The best order of 6 unequal parallel dipoles in a quartic well

6 classical particles move on the x axis: 3 of kind A (moment q = 1, trap energy 0.25x⁴), 1 of kind B (moment q = 2, trap energy 0.5x⁴), 1 of kind C (moment q = 3, trap energy 0.75x⁴) and 1 of kind D (moment q = 9, trap energy 2.25x⁴). A pair at distance r adds qq′/r³. Find the order in the ground state, and enclose its energy E₀.

Bounds, including the cost of other orders, are rounded outwards (lower ones down, upper ones up), and the closest rival's energy down and its slack up. Percentages come from the printed bounds.

In a fixed order each pair energy is convex in x′ − x, so it lies above its tangent at trial positions, a constant force 3qq′/r⁴. The particles then decouple. With G the net force on one from the others, minimizing qx⁴/4 − Gx gives E ≥ E_trial − Σ [qx⁴/4 − Gx + ¾(G⁴/q)^(1/3)] for that whole order. Take AADBCA at −2.506, −1.813, −0.716, 0.549, 1.517, 2.422. For each later particle, a row gives the distance, the pair energy and the force on that particle.
A₁ | 0.693, 3.00469, 13.007 | 1.79, 1.56922, 2.63 | 3.055, 0.07014, 0.069 | 4.023, 0.04608, 0.034 | 4.928, 0.00836, 0.005
A₂ | 1.097, 6.81746, 18.644 | 2.362, 0.15177, 0.193 | 3.33, 0.08124, 0.073 | 4.235, 0.01317, 0.009
D₃ | 1.265, 8.89203, 21.088 | 2.233, 2.42492, 3.258 | 3.138, 0.29126, 0.278
B₄ | 0.968, 6.61493, 20.501 | 1.873, 0.30438, 0.488
C₅ | 0.905, 4.04739, 13.417
particle | G | qx³ | slack
A₁ | −15.745 | −15.738 | 1.4×10⁻⁶
A₂ | −5.912 | −5.959 | 0.00011
D₃ | −3.35 | −3.304 | 7.8×10⁻⁵
B₄ | 0.361 | 0.331 | 0.00025
C₅ | 10.449 | 10.473 | 1.4×10⁻⁵
A₆ | 14.197 | 14.208 | 3.2×10⁻⁶
The rows' pair energies sum to 4.69849 + 7.06364 + 11.60821 + 6.91931 + 4.04739, and the trap adds 25.77220. The minimum for AADBCA is therefore in [60.1087, 60.1093].

trial for AADBCA | lower | upper | gap/E₀
equal spacing 1 from −2.6, matched to the equilibrium | −29 | 68 | 161%
equilibrium rounded to 0.1 | 53.8 | 60.4 | 11%
equilibrium rounded to 0.01 | 60.01 | 60.12 | 0.18%
equilibrium rounded to 0.001 | 60.10878 | 60.10925 | 0.00078%

The closest rival, AADCBA, taken at −2.499, −1.805, −0.705, 0.677, 1.643, 2.457, has the unbalanced forces −0.047, 0.083, −0.05, 0.032, −0.026, 0.015, so it can't go below its energy less its slack, 60.372 − 0.001 = 60.371. Certifying all 60 orders (up to reflection) at their equilibria, in interval arithmetic, took 0.08 s. The table has the lowest 14 and the highest two.
rank | order | spacings | E, at least
1 | AADBCA | 0.69, 1.10, 1.27, 0.97, 0.90 | 60.10922
2 | AADCBA | 0.69, 1.10, 1.38, 0.97, 0.81 | 60.372
3 | ABCADA | 0.80, 0.94, 0.83, 1.08, 1.20 | 60.529
4 | ABDACA | 0.81, 1.25, 1.10, 0.84, 0.90 | 60.728
5 | AACBDA | 0.68, 0.82, 0.95, 1.25, 1.21 | 60.799
6 | ACBADA | 0.89, 0.93, 0.74, 1.07, 1.20 | 60.888
7 | AACDBA | 0.69, 0.84, 1.38, 1.25, 0.82 | 61.18
8 | AADACB | 0.69, 1.09, 1.09, 0.84, 0.98 | 61.30
9 | ACABDA | 0.89, 0.80, 0.73, 1.22, 1.20 | 61.50
10 | ABADCA | 0.81, 0.75, 1.08, 1.36, 0.91 | 61.56
11 | AABCDA | 0.67, 0.74, 0.94, 1.36, 1.21 | 61.58
12 | AABDCA | 0.68, 0.75, 1.25, 1.36, 0.91 | 61.79
13 | ABACDA | 0.80, 0.73, 0.81, 1.35, 1.20 | 61.89
14 | AACADB | 0.68, 0.82, 0.83, 1.09, 1.28 | 61.95
59 | CBAAAD | 0.90, 0.68, 0.58, 0.59, 0.99 | 73.13
60 | CAAABD | 0.76, 0.58, 0.58, 0.68, 1.15 | 73.97
The first equilibrium's energy is at most 60.10923. So 60.10922 ≤ E₀ ≤ 60.10923, and the ground state is AADBCA. Any inequivalent order costs at least 0.26 more, about 0.43% of E₀.